The saturation field of the extended Hubbard model on a two-dimensional net with four-rings, hexagons and three sites per cell

Spin-½ electrons move on an infinite two-dimensional lattice with sites A, B and C in each cell. Each cell's bonds, with the far end's cell offset in brackets, are of two types:
  α: A–B, A–C, A–B(1,0), A–C(1,0)
  β: A–A(1,1)
Coordination numbers are 6 for A, and 2 for B and C.

  H = Σ_bonds [−t T_ij + V q_i q_j] + Σ_sites (U/2) q_i²,

with T_ij = Σ_σ (c†_iσ c_jσ + h.c.) and q_i = n_i − 1. Here t = 1, V = 2 and U = 8. There is n = 1 electron per site. A field adds −ω times the total Sᶻ. What is the least ω = ω_c at which the state with all spins up is a ground state?

Bounds are rounded outwards (lower ones down, upper ones up), and Lanczos's values of Δ up; a tiny safety margin can shift even round values. Percentages come from the printed bounds.

A lower bound on ω_c. The polarized state cannot hop, and is an eigenstate of H with energy 0 per site. If one flipped spin changes H by Δ, a dilute gas of them wins for ω < −Δ. Apply 3 S⁻_A − S⁻_B − S⁻_C, summed over the cells R with phase exp(ik·R) at k = (0, π). Lanczos's recursion from this state has the diagonal elements 0, 6, 9416/1181, ≈7.9410, ≈7.8480 and squared couplings 200/11, 4724/275, ≈16.827, ≈18.127. Numbers marked ≈ are rounded from exact fractions, which the later steps use. Two vectors give Δ = 3 − √(9 + 200/11) ≤ −2.2136, and further ones −2.6046, −2.6796 and −2.6970.
A larger basis has every configuration, up to translation, that H reaches in a few steps from a flip within one site. With 97 of them, the lowest Δ is about −1.879 at k = (0, 0), −2.274 at (0, π/2), −2.686 at (0, π), −1.482 at (2π/3, −2π/3), −2.309 at (π, 0), −1.793 at (π, π/2) and −1.224 at (π, π). At k = (0, π) the proved bounds are:
steps | configurations | ω_c is at least
1 | 13 | 2.2197
2 | 43 | 2.6086
3 | 97 | 2.6857
4 | 169 | 2.6988
6 | 367 | 2.7016
9 | 799 | 2.7017
The flip can also fall apart. A hole at k = (0, π) changes H by at most 0.0000, and a distant down electron at k = (0, 0) by at most 0.0000, which together prove nothing.

An upper bound. Spread the terms of one cell of H − ωSᶻ over equivalent places in a cluster operator h, or in several (I, II, …). The whole is then a positive sum of symmetric copies of these, so if all spins up is lowest in each, it is an exact ground state. The table has the least ω for which this was proved, with each type of term's total shared equally and with the shares optimized. In equal sharing, each of several clusters counts once for every symmetric copy that it has per cell. The equivalent sites are B ~ C. Sites are named by position, so B10 is site B of cell (1,0).
row | sites | bonds | equal weights | optimized | excess over 2.7017 | seconds
(a) | A00 B00; A00 A11 | 1α; 1β | 14.166 | 7.022 | 160% | <0.1
(b) | A00 B00 A11 | 1α 1β | 7.738 | 5.752 | 113% | <0.1
(c) | A00 B00 C00 A11 | 2α 1β | 7.022 | 5.186 | 92% | <0.1
(d) | A00 A01 A11 B11 | 2α 1β | 6.301 | 4.623 | 71% | <0.1
(e) | A00 A01 A11 B11 C11 | 4α 1β | 6.176 | 4.414 | 63% | 0.2
(f) | A00 A10 B10 C10 A11 A21 | 4α 2β | 5.384 | 4.267 | 58% | 0.5
(g) | A00 B00 A10 B10 C10 A11 | 5α 1β | 6.551 | 4.261 | 58% | 0.8
(h) | A00 A10 B10 C10 A11 A21 B21 | 6α 2β | 4.443 | 4.229 | 57% | 2
(i) | A00 A01 A11 B11 C11 A21 B21 | 6α 1β | 9.016 | 4.153 | 54% | 2

Row (a), with sites numbered from 1 as listed, has bonds α 12 in I and β 12 in II. At ω = 7.03, take
  h on I = −4 T_12 − 0.248 q_1² + 8 q_2² + 8 q_1 q_2 − 4.687 Sᶻ_1 − 14.06 Sᶻ_2.
  h on II = −T_12 + 4.248(q_1² + q_2²)/2 + 2 q_1 q_2 − 2.343(Sᶻ_1 + Sᶻ_2)/2.
All spins up has −9.3735 and −1.1715. With Sᶻ lower by ½, 1, 3/2, … the lowest levels exceed that by about 0.96, 0.008, 13.56, 18.75 on I; 1.71, 0.001, 2.88, 2.34 on II. So ω_c ≤ 7.03. The table's 7.022 has a separate certificate, not shown, with less rounded coefficients.

Row (b) has bonds α 12, β 13. At ω = 5.76, take
  h = −4 T_12 − T_13 + 4.389 q_1² − 0.389 q_3² + 8 q_2² + 8 q_1 q_2 + 2 q_1 q_3 − 4.616 Sᶻ_1 − 1.144 Sᶻ_3 − 11.52 Sᶻ_2.
All spins up has −8.64. The levels exceed that by about 0.002, 0.005, 0.79, 1.99, 15.03, 17.28. So ω_c ≤ 5.76. The table's 5.752 has a separate certificate.

Row (e) has bonds α 24 25 34 35, β 13. At ω = 4.42, take
  h = −2.085(T_24 + T_25)/2 − 1.915(T_34 + T_35)/2 − T_13 + 0.634 q_1² − 0.139 q_2² + 3.505 q_3² + 8(q_4² + q_5²)/2 + 0.105(q_2 q_4 + q_2 q_5)/2 + 7.895(q_3 q_4 + q_3 q_5)/2 + 2 q_1 q_3 − 1.212 Sᶻ_1 − 1.041 Sᶻ_2 − 2.167 Sᶻ_3 − 8.84(Sᶻ_4 + Sᶻ_5)/2.
All spins up has −6.63. The levels exceed that by about 0.002, 0.002, 0.08, 0.28, 2.32, 2.94, 7.03, 7.79, 11.79, 13.26. So ω_c ≤ 4.42. The table's 4.414 has a separate certificate.

Row (f) has bonds α 13 14 23 24, β 15 26. At ω = 4.27, take
  h = −4(T_13 + T_14 + T_23 + T_24)/4 − (T_15 + T_26)/2 + 4.06(q_1² + q_2²)/2 − 0.06(q_5² + q_6²)/2 + 8(q_3² + q_4²)/2 + 8(q_1 q_3 + q_1 q_4 + q_2 q_3 + q_2 q_4)/4 + 2(q_1 q_5 + q_2 q_6)/2 − 3.027(Sᶻ_1 + Sᶻ_2)/2 − 1.243(Sᶻ_5 + Sᶻ_6)/2 − 8.54(Sᶻ_3 + Sᶻ_4)/2.
All spins up has −6.405. The levels exceed that by about 0.15, 0.0009, 0.12, 0.09, 0.73, 1.28, 2.34, 2.87, 7.05, 7.59, 12.02, 12.81. So ω_c ≤ 4.27. The table's 4.267 has a separate certificate.

Row (i) is best, and equal weights reach only 4.443. Result: 2.7017 ≤ ω_c ≤ 4.153. So no larger complex can lie more than 1.4513 per flip below the best of the trial states. The upper bound comes from row (i), by a separate certificate that is not shown.